# Decoupling the two spins with squares of Cholesky vectors: one C–H σ bond and one C–O π bond of cyclopropanone

Cyclopropanone (C₃H₄O, SMILES O=C1CC1, with its heavy atoms numbered from the left). Bond lengths in Å: O–C2 1.19; C4–H8 1.08. We keep 4 electrons in 4 localized RHF/6-31G orbitals, and freeze the other 26. Filled in the mean field: 1 = π(O–C2), 2 = σ(C4–H8). Empty: 3 = σ*(C4–H8), 4 = π*(O–C2). The exchange integrals (pq|pq) listed below are rounded up, to keep the repulsion positive.

H = Σ h_pq E_pq + ½ Σ (pq|rs) (E_pq E_rs − δ_qr E_ps), where E_pq = a†_p↑ a_q↑ + a†_p↓ a_q↓. It is defined by these rounded integrals, in units of 5 millihartree, with h_pq = h_qp and (pq|rs) = (qp|rs) = (rs|pq). Any others are zero.
h11 = −305, h22 = −361, h33 = −179, h44 = −228, h12 = −3, h13 = −1, h14 = −3, h23 = −10, h24 = −1, h34 = 11
(11|11) = 116, (11|22) = 41, (11|33) = 41, (11|44) = 106, (22|22) = 137, (22|33) = 128, (22|44) = 50, (33|33) = 129, (33|44) = 49, (44|44) = 114
(12|12) = 1, (13|13) = 1, (14|14) = 33, (23|23) = 32, (24|24) = 2, (34|34) = 1
(11|12) = 1, (11|13) = −3, (11|14) = 19, (11|23) = 4, (11|24) = −4, (11|34) = −1, (22|12) = −3, (22|13) = 3, (22|14) = −8, (22|23) = 1, (22|24) = 8, (22|34) = 3, (33|12) = −3, (33|13) = 3, (33|14) = −8, (33|23) = −3, (33|24) = 7, (33|34) = 3, (44|12) = 2, (44|13) = −2, (44|14) = −1, (44|23) = 7, (44|24) = −5
(12|14) = −2, (12|23) = 1, (12|24) = −1, (13|14) = −1, (13|23) = −1, (14|23) = −2, (14|24) = 1, (14|34) = −1, (23|34) = 3

Proved bounds are rounded outwards, and the gaps between them come from the printed numbers. Means, estimates and other approximate numbers below are rounded one at a time, so a list of them can miss its exact total in the last digit, and one that shows as zero may just be small. The bounds and gains that are used to compare choices come from unrounded coefficients, so a proof with rounded ones can differ from them. Choices that are combined are tuned again together, so their gains do not simply add.

The aim is to bound the lowest energy E of 4 electrons from below. Every level has a state with two electrons of each spin. One spin then has 6 states, against 36 for both together. So the plan is to pay for the repulsion between opposite spins with squares, and to solve what is left for each spin exactly.

## A trial state

H is small enough to diagonalize numerically, so we use the ground state and its energy to choose a short trial state, allowing up to seven configurations and 26 determinants in all. For an upper bound, mix these configurations, where |↑20↓⟩ means a†_1↑ a†_2↑ a†_2↓ a†_4↓ acting on the vacuum, and so on:
φ1 = |2200⟩
φ2 = |0202⟩
φ3 = |2020⟩
φ4 = |↑20↓⟩ − |↓20↑⟩
φ5 = |0022⟩
φ6 = |02↑↓⟩ − |02↓↑⟩
The determinant |2200⟩ has the energy −2·305 − 2·361 + 116 + 137 + 4·41 − 2·1 = −917. By the Slater–Condon rules, the lower triangle of ⟨φi|H + 917|φj⟩ is
φ1: 0
φ2: 33, 186
φ3: 32, 0, 356
φ4: 2, −38, 0, 234
φ5: 0, 32, 33, 0, 540
φ6: −2, 34, 0, 2, 0, 594
Take ψ = 100 φ1 − 18 φ2 − 9 φ3 − 4 φ4 + 2 φ5 + φ6. Then ⟨ψ|H + 917|ψ⟩ = −93006 and ⟨ψ|ψ⟩ = 10443, so E ≤ −917 − 93006/10443 ≤ −925.90.

## The repulsion between the spins

For one spin, let δn1 be the occupation of orbital 1 less its value in φ1, let T12 = a†_1 a_2 + a†_2 a_1, and so on, and let X_pq be δn_p for p = q and T_pq for p < q. Then
H = −335 + H↑ + H↓ + C, with C = Σ (pq|rs) X_pq↑ X_rs↓.
Here H↑ has all the terms that act only on up electrons, along with the mean field of the down electrons in φ1, and likewise H↓. Eliminate δn4, since the δn add up to zero, and factorize C by Cholesky's method, each time taking the largest remaining diagonal element among the T that excite φ1. With the vectors rounded, and their weights lowered to keep the rest positive,
C = 32.8 L1↑ L1↓ + 31.6 L2↑ L2↓ + 1.9 L3↑ L3↓ + 0.9 L4↑ L4↓ + C′
L1 = T14 + 0.61 δn1 − 0.21 δn2 − 0.21 δn3 − 0.06 T12 − 0.03 T13 − 0.06 T23 + 0.03 T24 − 0.03 T34
L2 = T23 − 0.06 δn1 − 0.2 δn2 − 0.33 δn3 + 0.03 T12 − 0.03 T13 + 0.09 T34
L3 = T24 + 0.2 δn1 + 6.7 δn2 + 6.19 δn3 − 0.48 T12 + 0.01 T13 + 0.01 T14 + 0.03 T23 + 0.01 T34
L4 = T13 − 0.49 δn1 + 4.75 δn2 + 4.63 δn3 − 0.02 T12 − 0.02 T14 − 0.12 T23 + 0.01 T24 + 0.06 T34
Exact elimination shows that the matrix of C′ is positive too, so C′ is a sum of more such terms.

## The plain squares

The square (L↑ + L↓)² shows that L↑ L↓ ≥ −½ L↑² − ½ L↓². Using this for every term cancels the repulsion within each spin too, and leaves each spin the one-electron operator
F = −325 − 66.5 δn1 − 91 δn2 + 77.5 δn3 + 9 δn4 − 6 T12 − T13 + 10.5 T14 + T23 + 5 T24 + 14 T34
Its lowest eigenvalue, rounded down and checked in exact arithmetic, gives Onsager's bound, E ≥ −335 − 2·326.67 = −988.34, which is about 62.44 below the upper bound. In φ1, each T_ia from a filled to an empty orbital has ⟨T_ia²⟩ = 1, so these squares have the mean Σ (ia|ia) = 1 + 33 + 32 + 2 = 68.

## Squares that nearly vanish

Let A be the anti-Hermitian partner of L, with a†_i a_a − a†_a a_i in place of each such T_ia, and no other terms. Then L + A annihilates φ1. For any w > 0 and any y,
w |L↑ + y A↑ + L↓/4w|² = ½ L↑ L↓ + w |L↑ + y A↑|² + L↓²/16w,
where |B|² = B†B, and the same square with the spins exchanged pays for the other half. The plain square has w = ¼ and y = 0. With y near 1, a larger w lowers φ1 less, but lowers the state that L excites more. Suppose that L has the weight K, and that the state excited by its first T lies Δ above φ1 in F. If nothing else mattered, the best values would be w = √(Δ² + K²)/4K and y = Δ/√(Δ² + K²), and would raise the bound by K + Δ − √(Δ² + K²).

That estimate takes each vector alone, and ignores all other states and terms. The last column is what each really adds to those above it, with every w and y tuned (computed, not proved).

| vector | K | Δ | estimated w | estimated gain | computed gain |
| --- | --- | --- | --- | --- | --- |
| L1 | 32.8 | 75.5 | 0.6 | 25.98 | 25.19 |
| L2 | 31.6 | 168.5 | 1.4 | 28.66 | 27.40 |
| L3 | 1.9 | 100 | 13.2 | 1.88 | 2.01 |
| L4 | 0.9 | 144 | 40.0 | 0.90 | 1.04 |

Treat L1, L2, L3 and L4, and keep the plain squares for the rest. Each spin is then left with the matrix F − Σ K (w |L + y A|² + L²/16w − ½ L²). Rounding can spoil the best w and y, so for a proof we tune them three times, with different safety margins, and keep the best rounded set.
Tuning gives (w, y) = (0.46, 0.98) for L1, (w, y) = (1.23, 0.97) for L2, (w, y) = (0.77, 1.02) for L3 and (w, y) = (1.17, 1.17) for L4. With one spin's occupations written in a row, the diagonal elements of its matrix are then about
1100: −297.7, 1010: −282.4, 0110: −230.2, 1001: −276.0, 0101: −284.3, 0011: −276.8
Its lowest eigenvector has a weight of about 0.90 on the mean field, and its lowest eigenvalue is at least −298.85. So E ≥ −335 − 2·298.85 = −932.7.

The lower bound is at most 6.80 below the upper bound. Evaluating each nonnegative part in ψ shows where that slack lies.

| part | slack |
| --- | --- |
| the squares for L1 | 2.20 |
| the squares for L2 | 0.14 |
| the squares for L3 | 0.35 |
| the squares for L4 | 0.19 |
| the plain squares for the rest of C | 0.98 |
| each spin's matrix, above its lowest eigenvalue | 2.94 |

## Recentring

Each spin can now move away from the mean field without paying for the repulsion between the two spins' displacements. To make it pay, measure each X from a new centre x. Then
C = Σ (pq|rs) [(X↑ − x)_pq (X↓ − x)_rs + x_pq (X↑ + X↓ − x)_rs].
Treat the first term as before, with the same A, and give each spin its own linear term and half of the constant. The best centres are the means of the X in the lowest state, or mixture of states, that results.

In the present eigenvector, the largest means are about −0.09 for δn1, −0.56 for T14 and 0.19 for T23. A numerical search leads to the centres −0.05 for δn1, −0.01 for δn2, 0.01 for δn3, 0.05 for δn4, 0.02 for T12, −0.02 for T14, 0.01 for T23, −0.03 for T24 and −0.02 for T34.
Tuning gives (w, y) = (0.61, 0.87) for L1, (w, y) = (1.22, 0.98) for L2, (w, y) = (0.63, 1.07) for L3 and (w, y) = (0.96, 0.92) for L4. With one spin's occupations written in a row, the diagonal elements of its matrix are then about
1100: −297.0, 1010: −282.0, 0110: −216.1, 1001: −259.8, 0101: −292.3, 0011: −282.4
Its lowest eigenvector has a weight of about 0.97 on the mean field, and its lowest eigenvalue is at least −297.15. So E ≥ −335 − 2·297.15 = −929.3.

The lower bound is at most 3.40 below the upper bound. Evaluating each nonnegative part in ψ shows where that slack lies.

| part | slack |
| --- | --- |
| the squares for L1 | 1.07 |
| the squares for L2 | 0.14 |
| the squares for L3 | 0.43 |
| the squares for L4 | 0.15 |
| the plain squares for the rest of C | 0.97 |
| each spin's matrix, above its lowest eigenvalue | 0.63 |
| rounding of the total and of the rows above | 0.01 |

## Result

So −929.30 ≤ E ≤ −925.90 is proved for this Hamiltonian. The window is 3.40 wide (about 17 millihartree), against the 8.9 by which the upper bound lies below the mean-field determinant. Diagonalizing in floating point gives E ≈ −926.01, which isn't part of the proof.

# The same method for one C–H σ bond and one C–O π bond of cyclopropanone with its C4–H8 bond stretched to 1.75 Å

Cyclopropanone (C₃H₄O, SMILES O=C1CC1, with its heavy atoms numbered from the left), with its C4–H8 bond stretched from 1.08 to 1.75 Å. Bond lengths in Å: O–C2 1.19. We keep 4 electrons in 4 localized RHF/6-31G orbitals, and freeze the other 26. Filled in the mean field: 1 = π(O–C2), 2 = σ(C4–H8). Empty: 3 = σ*(C4–H8), 4 = π*(O–C2). The exchange integrals (pq|pq) listed below are rounded up, to keep the repulsion positive.

H = Σ h_pq E_pq + ½ Σ (pq|rs) (E_pq E_rs − δ_qr E_ps), where E_pq = a†_p↑ a_q↑ + a†_p↓ a_q↓. It is defined by these rounded integrals, in millihartree, with h_pq = h_qp and (pq|rs) = (qp|rs) = (rs|pq). Any others are zero.
h11 = −1503, h22 = −1367, h33 = −1036, h44 = −1104, h12 = −33, h13 = 5, h14 = −29, h23 = −64, h24 = 16, h34 = 40
(11|11) = 577, (11|22) = 194, (11|33) = 195, (11|44) = 528, (22|22) = 499, (22|33) = 503, (22|44) = 229, (33|33) = 542, (33|44) = 232, (44|44) = 565
(12|12) = 4, (13|13) = 4, (14|14) = 162, (23|23) = 161, (24|24) = 10, (34|34) = 5
(11|12) = 8, (11|13) = −26, (11|14) = 96, (11|23) = 30, (11|24) = −31, (11|34) = −6, (22|12) = −10, (22|13) = 16, (22|14) = −35, (22|23) = 2, (22|24) = 34, (22|34) = 12, (33|12) = −10, (33|13) = 18, (33|14) = −35, (33|24) = 35, (33|34) = 14, (44|12) = 17, (44|13) = −20, (44|14) = −4, (44|23) = 46, (44|24) = −35, (44|34) = 2
(12|13) = −1, (12|14) = −13, (12|23) = 11, (12|24) = −4, (12|34) = 1, (13|14) = −10, (13|23) = −8, (13|24) = 3, (14|23) = −12, (14|24) = 4, (14|34) = −11, (23|34) = 22, (24|34) = 2

The aim is to bound the lowest energy E of 4 electrons from below. Every level has a state with two electrons of each spin. One spin then has 6 states, against 36 for both together.

## A trial state

H is small enough to diagonalize numerically, so we use the ground state and its energy to choose a short trial state, allowing up to seven configurations and 26 determinants in all. For an upper bound, mix these configurations, where |↑20↓⟩ means a†_1↑ a†_2↑ a†_2↓ a†_4↓ acting on the vacuum, and so on:
φ1 = |2200⟩
φ2 = |2020⟩
φ3 = |0202⟩
φ4 = |0022⟩
φ5 = |↑20↓⟩ − |↓20↑⟩
φ6 = |02↑↓⟩ − |02↓↑⟩
φ7 = |↑↓20⟩ − |↓↑20⟩
The determinant |2200⟩ has the energy −2·1503 − 2·1367 + 577 + 499 + 4·194 − 2·4 = −3896. By the Slater–Condon rules, the lower triangle of ⟨φi|H + 3896|φj⟩ is
φ1: 0
φ2: 161, 709
φ3: 162, 0, 914
φ4: 0, 162, 161, 1641
φ5: 2, 0, −198, 0, 1152
φ6: −20, 0, 132, 0, −10, 2102
φ7: 16, −74, 0, 8, −44, 28, 1850
Take ψ = 50 φ1 − 11 φ2 − 9 φ3 + 2 φ4 − φ5 + φ6 − φ7. Then ⟨ψ|H + 3896|ψ⟩ = −175857 and ⟨ψ|ψ⟩ = 2712, so E ≤ −3896 − 175857/2712 ≤ −3960.8.

## The repulsion between the spins

For one spin, let δn1 be the occupation of orbital 1 less its value in φ1, let T12 = a†_1 a_2 + a†_2 a_1, and so on, and let X_pq be δn_p for p = q and T_pq for p < q. Then
H = −1464 + H↑ + H↓ + C, with C = Σ (pq|rs) X_pq↑ X_rs↓.
Eliminate δn4, since the δn add up to zero, and factorize C by Cholesky's method, each time taking the largest remaining diagonal element among the T that excite φ1. With the vectors rounded, and their weights lowered to keep the rest positive,
C = 160 L1↑ L1↓ + 157 L2↑ L2↓ + 9 L3↑ L3↓ + 2 L4↑ L4↓ + C′
L1 = T14 + 0.62 δn1 − 0.19 δn2 − 0.19 δn3 − 0.08 T12 − 0.06 T13 − 0.07 T23 + 0.02 T24 − 0.07 T34
L2 = T23 − 0.06 δn1 − 0.29 δn2 − 0.3 δn3 + 0.06 T12 − 0.05 T13 + 0.13 T34
L3 = T24 + 0.2 δn1 + 7.01 δn2 + 7.11 δn3 − 0.38 T12 + 0.32 T13 + 0.08 T14 + 0.02 T23 + 0.22 T34
L4 = T13 − 0.52 δn1 + 5.55 δn2 + 6.32 δn3 − 0.1 T12 − 0.3 T14 − 0.42 T23 + 0.15 T24 − 0.14 T34
Exact elimination shows that the matrix of C′ is positive too, so C′ is a sum of more such terms.

## The plain squares

The square (L↑ + L↓)² shows that L↑ L↓ ≥ −½ L↑² − ½ L↓². Using this for every term cancels the repulsion within each spin too, and leaves each spin the one-electron operator
F = −1384.5 − 334.5 δn1 − 318 δn2 + 4 δn3 + 39 δn4 − 34 T12 − 11 T13 + 49 T14 − 1.5 T23 + 18 T24 + 49 T34
Its lowest eigenvalue, rounded down and checked in exact arithmetic, gives Onsager's bound, E ≥ −1464 − 2·1392.2 = −4248.4, which is about 287.6 below the upper bound. In φ1, each T_ia from a filled to an empty orbital has ⟨T_ia²⟩ = 1, so these squares have the mean Σ (ia|ia) = 4 + 162 + 161 + 10 = 337.

## Squares that nearly vanish

The last column is what each really adds to those above it, with every w and y tuned (computed, not proved).

| vector | K | Δ | estimated w | estimated gain | computed gain |
| --- | --- | --- | --- | --- | --- |
| L1 | 160 | 373.5 | 0.6 | 127.2 | 122.1 |
| L2 | 157 | 322 | 0.6 | 120.8 | 110.8 |
| L3 | 9 | 357 | 9.9 | 8.9 | 10.3 |
| L4 | 2 | 338.5 | 42.3 | 2.0 | 4.6 |

Treat L1, L2, L3 and L4, and keep the plain squares for the rest.
Tuning gives (w, y) = (0.46, 0.97) for L1, (w, y) = (0.52, 0.88) for L2, (w, y) = (0.35, 0.82) for L3 and (w, y) = (0.46, 1.65) for L4. With one spin's occupations written in a row, the diagonal elements of its matrix are then about
1100: −1264, 1010: −1236, 0110: −1084, 1001: −1056, 0101: −1187, 0011: −1170
Its lowest eigenvector has a weight of about 0.89 on the mean field, and its lowest eigenvalue is at least −1268.4. So E ≥ −1464 − 2·1268.4 = −4000.8.

The lower bound is at most 40.0 below the upper bound.

| part | slack |
| --- | --- |
| the squares for L1 | 10.1 |
| the squares for L2 | 1.1 |
| the squares for L3 | 3.7 |
| the squares for L4 | 1.8 |
| the plain squares for the rest of C | 8.5 |
| each spin's matrix, above its lowest eigenvalue | 14.8 |

## Recentring

Each spin can now move away from the mean field without paying for the repulsion between the two spins' displacements. To make it pay, measure each X from a new centre x.

In the present eigenvector, the largest means are about 0.24 for T13, −0.51 for T14 and −0.27 for T23. A numerical search leads to the centres −0.06 for δn1, −0.06 for δn2, 0.07 for δn3, 0.05 for δn4, 0.07 for T12, 0.04 for T13, 0.01 for T23, −0.06 for T24 and −0.07 for T34.
Tuning gives (w, y) = (0.58, 0.89) for L1, (w, y) = (0.52, 0.87) for L2, (w, y) = (0.38, 1.04) for L3 and (w, y) = (0.36, 1.01) for L4. With one spin's occupations written in a row, the diagonal elements of its matrix are then about
1100: −1260, 1010: −1225, 0110: −1073, 1001: −1065, 0101: −1221, 0011: −1196
Its lowest eigenvector has a weight of about 0.98 on the mean field, and its lowest eigenvalue is at least −1261.7. So E ≥ −1464 − 2·1261.7 = −3987.4.

The lower bound is at most 26.6 below the upper bound.

| part | slack |
| --- | --- |
| the squares for L1 | 5.6 |
| the squares for L2 | 1.2 |
| the squares for L3 | 3.3 |
| the squares for L4 | 0.9 |
| the plain squares for the rest of C | 8.4 |
| each spin's matrix, above its lowest eigenvalue | 7.1 |
| rounding of the total and of the rows above | 0.1 |

## Result

So −3987.4 ≤ E ≤ −3960.8 is proved for this Hamiltonian. The window is 26.6 millihartree wide, against the 64.8 by which the upper bound lies below the mean-field determinant. Diagonalizing in floating point gives E ≈ −3962.1, which isn't part of the proof.